The Lipkin–Meshkov–Glick model with 14 fermions: bounds from sums of squares

14 fermions occupy two 14-fold levels a distance 20 apart, in the multiplet of largest quasi-spin. They have the pair-scattering term −(S₊² + S₋²)/2 and an exchange term 2 (S_x² + S_y²). On the 15 states of S = 7, with [S_x, S_y] = iS_z,
H = S_x² + 3 S_y² + 20 S_z.
Bound the lowest eigenvalue E.

Bounds are rounded outwards (lower ones down, upper ones up). Gaps and percentages come from the printed numbers, unless stated otherwise.

A coherent state along the unit vector n has ⟨S_x²⟩ = 45.5 n_x² + 3.5, so ⟨H⟩ = 45.5 n_x² + 136.5 n_y² + 140 n_z + 14. At n = (0, 0, −1), E ≤ −126.00. At the unrounded minimum the curvatures of ⟨H⟩/S are 33.00 and 59.00, so harmonic fluctuations would lower its −126.000 by (√59.00 − √33.00)²/4, to −126.938 (uncertified). With m the projection on the unrounded best n, the states m = 6 and 5 lie 46.0 and 88.0 above m = 7, and |⟨7|H|5⟩| ≈ 9.54. Mixing m ≥ 5 gives E ≤ −127.022, m ≥ 3 gives E ≤ −127.050 and m ≥ −1 gives E ≤ −127.051.

Berezin–Lieb. H is an integral over coherent-state projectors, which resolve the identity, of a function found by S_x → 8 n_x and S_x² → 8·8.5 n_x² − 4. So E is at least that function's minimum on the sphere. The function is 68 n_x² + 204 n_y² + 160 n_z − 16. Adding 80.24 (n² − 1) and completing squares, E ≥ −16 − 80.24 − 80²/80.24 ≥ −176.01.

Real squares. Adding 1.34 times the Casimir S_x² + S_y² + S_z² = 56 gives H + 75.04 = 2.34 S_x² + 4.34 S_y² + 1.34 S_z² + 20 S_z. Completing each square, E ≥ −75.04 − 10²/1.34 ≥ −149.67. Equality would need the sharp values S_x = 0, S_y = 0 and S_z ≈ −7.46, against ΔS_x ΔS_y ≥ |⟨S_z⟩|/2 ≈ 3.73.

Complex squares are positive too, and bring in the commutators:
A = 2.21 S_x − 3.05 iS_y, A†A = 4.8841 S_x² + 9.3025 S_y² + 6.7405 S_z,
B = 1.21 S_z + 8.475, B†B = 1.4641 S_z² + 20.5095 S_z + 71.825625.
With 1.21 times the Casimir,
H + 67.76 = 2.21 S_x² + 4.21 S_y² + 1.21 S_z² + 20 S_z = A†A/2.21 + B†B/1.21 + r S_y² − 8.475²/1.21,
where r = 4.21 − 3.05²/2.21 ≈ 0.00072 > 0. So E ≥ −67.76 − 8.475²/1.21 ≥ −127.121.

Diagonalization gives E ≤ −127.05149, which is about 1.05 below the best coherent state's −126.000. Gaps are shares of that 1.05. The ground state's unrounded moments give ⟨A†A/2.21⟩ ≈ 0.0045, ⟨B†B/1.21⟩ ≈ 0.062 and ⟨r S_y²⟩ ≈ 0.0019. The harmonic estimate is too high by 11%. The best sums of squares of polynomials of degree d in the spin give these bounds, beside the (uncertified) moments of their dual solutions. Each row has its own certificate, which isn't printed, so d = 1 can beat the rounded squares above.
d | operators | E ≥ | gap | ⟨S_x²⟩ | ⟨S_y²⟩ | ⟨S_z²⟩ | ⟨S_z⟩ | time
1 | 4 | −127.11721 | 6.3% | 4.81 | 2.53 | 48.66 | −6.98 | 20 ms
2 | 9 | −127.05150 | 0.00095% | 4.72 | 2.58 | 48.70 | −6.98 | 60 ms
exact | – | −127.05150 | – | 4.72 | 2.58 | 48.70 | −6.98 | –

For other spins, with the linear terms multiplied by S/7, the energy, that scale and each method's gap are below. The row S = 7 uses the figures above, and the others unrounded ones.
S | E ≤ | scale | Berezin–Lieb | real squares | d = 1 | d = 2
7/2 | −28.53 | 0.530 | 4802% | 2103% | 12% | ≤0.01%
7 | −127.05 | 1.05 | 4663% | 2154% | 6.3% | 0.00095%
14 | −534.09 | 2.09 | 4579% | 2175% | 3.2% | ≤0.01%
28 | −2188.18 | 4.18 | 4540% | 2188% | 1.6% | ≤0.01%